Frustrating spins 1 on a centred wheel with 6 spokes

All 7 sites have spin s = 1. H = Σ J Sᵢ·Sⱼ over 12 bonds:
J = 4 on 1–2, 1–6, 2–3, 3–4, 4–5, 5–6
J = 1 on 1–7, 3–7, 5–7
J = x on 2–7, 4–7, 6–7
As x rises from 0, bound the first point x* at which the ground state's total spin changes.

Bounds are rounded outwards (lower ones down, upper ones up), and the intercepts and slopes of the states' lines are rounded up.

Write H = A + xB. For x ≤ 0, Lieb–Mattis applies to the sublattices {1,3,5} and {2,4,6,7}, of spins 3×1 = 3 and 4×1 = 4, so S = 1. Let E be the lowest energy with S = 1, and F that of the other 7 sectors. Certified diagonalization (<0.1 s) gives, at x = 0:
S | multiplets | energy ≥ | slope ⟨B⟩ ≤
0 | 36 | −32.588 | −0.999
1 | 91 | −36.371 | 2.593
2 | 105 | −32.209 | 2.284
3 | 84 | −25.541 | 2.178
4 | 49 | −16.148 | 2.284
The 3 sectors left out have energy ≥ −4.223.

Split B into solvable pieces, with S(…) summing spins:
  S₇·S(2,4,6) ≥ −1×(3 + 1) = −4
So B ≥ −4. By Weyl, F ≥ −32.588 − 4x while E's state at x = 0 gives E ≤ −36.37 + 2.593x, so x* ≥ 3.782/6.593 ≥ 0.573.

E and F are concave, so they lie above their chords and below their states' lines ⟨A⟩ + x⟨B⟩. The spin holds while one of E's lines is under F's chords, and has changed once one of F's lines is under E's chords.
x = 2: E ≥ −36.803 with line −30.199 − 3.301x, and F ≥ −34.588 (S = 0) with line −32.586 − 1x.
  [0, 2] is safe: at worst, where two of E's lines meet at 6.171/5.894, −33.655 < −33.635.

So S = 1 for every x up to 2, and x* is larger, if it exists. Classical spins start to cant near 0.889. Further diagonalization finds a ground state with S = 1 at x = 3, 5 and 10.